Contact wells on a network of wires

(a) A network has the vertices A, B, C, D, wires of lengths AB = 1, AC = 1 and CD = 1, and one infinite lead at A and one infinite lead at C. A continuous ψ on it has the energy ∫ψ′² − Σgᵢψ(i)², with g = (−3, −1/2, 1, 1/2) at the vertices. Enclose the lowest energy E₀.
(b) As in (a), with g = (−3, −1/2, 1, 1).
(c) As in (a), with g = (−3, −1/2, 1, 2).

Bounds are rounded outwards (lower ones down, upper ones up). Gaps and percentages come from the rounded numbers as printed.

(a) At fixed values v on the wells, the least ∫(ψ′² + κ²ψ²) is κv·Mv. A stretch of length L adds coth κL to M's diagonal at both ends and −1/sinh κL between them, and a half-line adds 1. So E₀ ≥ −κ² exactly when κM − diag g ≥ 0, and as no off-diagonal entry is positive it is enough that κ(Mv)ᵢ ≥ gᵢvᵢ for one positive v. Rational e^κ makes M rational.

κ = ln 3 gives (coth, 1/sinh) = (5/4, 3/4) for L = 1. With v = (1, 1, 1, 1),
  2 ln 3 ≥ −3, as (Mv)₁ = 7/2 − 3/4 − 3/4 = 2
  (1/2) ln 3 ≥ −1/2, as (Mv)₂ = −3/4 + 5/4 = 1/2
  2 ln 3 ≥ 1, as (Mv)₃ = −3/4 + 7/2 − 3/4 = 2
  (1/2) ln 3 ≥ 1/2, as (Mv)₄ = −3/4 + 5/4 = 1/2
so E₀ ≥ −ln²3 > −1.207.

κ = ln(7/4) gives (coth, 1/sinh) = (65/33, 56/33) for L = 1. With v = (1, 1, 5, 8),
  −(173/33) ln(7/4) ≥ −3, as (Mv)₁ = 163/33 − 56/33 − 280/33 = −173/33
  (3/11) ln(7/4) ≥ −1/2, as (Mv)₂ = −56/33 + 65/33 = 3/11
  (311/33) ln(7/4) ≥ 5, as (Mv)₃ = −56/33 + 815/33 − 448/33 = 311/33
  (80/11) ln(7/4) ≥ 4, as (Mv)₄ = −280/33 + 520/33 = 80/11
so E₀ ≥ −ln²(7/4) > −0.314.

κ = ln(5/3) gives (coth, 1/sinh) = (17/8, 15/8) for L = 1. Then v = (1, 1, 4, 6) has Mv = (−33/8, 1/4, 63/8, 21/4), and κv·Mv = (−33/8 + 1/4 + 63/2 + 63/2) ln(5/3) < −3 − 1/2 + 16 + 18 = Σgv². So E₀ ≤ −ln²(5/3) < −0.260.

So −0.314 ≤ E₀ ≤ −0.260, a gap of 19% of |E₀|. Numerically (uncertified) E₀ ≈ −0.2819. On the same scale the lower bounds −1.207 and −0.314 miss it by 328% and 11%, and the upper by 7.8%.

(b) κ = ln 5 gives (coth, 1/sinh) = (13/12, 5/12) for L = 1. With v = (1, 1, 1, 1),
  (7/3) ln 5 ≥ −3, as (Mv)₁ = 19/6 − 5/12 − 5/12 = 7/3
  (2/3) ln 5 ≥ −1/2, as (Mv)₂ = −5/12 + 13/12 = 2/3
  (7/3) ln 5 ≥ 1, as (Mv)₃ = −5/12 + 19/6 − 5/12 = 7/3
  (2/3) ln 5 ≥ 1, as (Mv)₄ = −5/12 + 13/12 = 2/3
so E₀ ≥ −ln²5 > −2.5903.

κ = ln(8/3) gives (coth, 1/sinh) = (73/55, 48/55) for L = 1. With v = (2, 1, 13, 37),
  −(54/11) ln(8/3) ≥ −6, as (Mv)₁ = 402/55 − 48/55 − 624/55 = −54/11
  −(23/55) ln(8/3) ≥ −1/2, as (Mv)₂ = −96/55 + 73/55 = −23/55
  (741/55) ln(8/3) ≥ 13, as (Mv)₃ = −96/55 + 2613/55 − 1776/55 = 741/55
  (2077/55) ln(8/3) ≥ 37, as (Mv)₄ = −624/55 + 2701/55 = 2077/55
so E₀ ≥ −ln²(8/3) > −0.9621.

κ = ln(5/2) gives (coth, 1/sinh) = (29/21, 20/21) for L = 1. Then v = (0, 0, 1, 3) has Mv = (−20/21, 0, 19/21, 67/21), and κv·Mv = (19/21 + 67/7) ln(5/2) < 1 + 9 = Σgv². So E₀ ≤ −ln²(5/2) < −0.8395.

So −0.9621 ≤ E₀ ≤ −0.8395, a gap of 13% of |E₀|. Numerically (uncertified) E₀ ≈ −0.95321. On the same scale the lower bounds −2.5903 and −0.9621 miss it by 172% and 0.93%, and the upper by 12%.

(c) κ = ln 12 gives (coth, 1/sinh) = (145/143, 24/143) for L = 1. With v = (1, 1, 1, 1),
  (35/13) ln 12 ≥ −3, as (Mv)₁ = 433/143 − 24/143 − 24/143 = 35/13
  (11/13) ln 12 ≥ −1/2, as (Mv)₂ = −24/143 + 145/143 = 11/13
  (35/13) ln 12 ≥ 1, as (Mv)₃ = −24/143 + 433/143 − 24/143 = 35/13
  (11/13) ln 12 ≥ 2, as (Mv)₄ = −24/143 + 145/143 = 11/13
so E₀ ≥ −ln²12 > −6.18.

κ = ln 8 gives (coth, 1/sinh) = (65/63, 16/63) for L = 1. With v = (1, 1, 1, 4),
  (23/9) ln 8 ≥ −3, as (Mv)₁ = 193/63 − 16/63 − 16/63 = 23/9
  (7/9) ln 8 ≥ −1/2, as (Mv)₂ = −16/63 + 65/63 = 7/9
  (113/63) ln 8 ≥ 1, as (Mv)₃ = −16/63 + 193/63 − 64/63 = 113/63
  (244/63) ln 8 ≥ 8, as (Mv)₄ = −16/63 + 260/63 = 244/63
so E₀ ≥ −ln²8 > −4.33.

κ = ln 7 gives (coth, 1/sinh) = (25/24, 7/24) for L = 1. Then v = (0, 0, 1, 5) has Mv = (−7/24, 0, 13/8, 59/12), and κv·Mv = (13/8 + 295/12) ln 7 < 1 + 50 = Σgv². So E₀ ≤ −ln²7 < −3.78.

So −4.33 ≤ E₀ ≤ −3.78, a gap of 14% of |E₀|. Numerically (uncertified) E₀ ≈ −3.938. On the same scale the lower bounds −6.18 and −4.33 miss it by 57% and 10%, and the upper by 4.0%.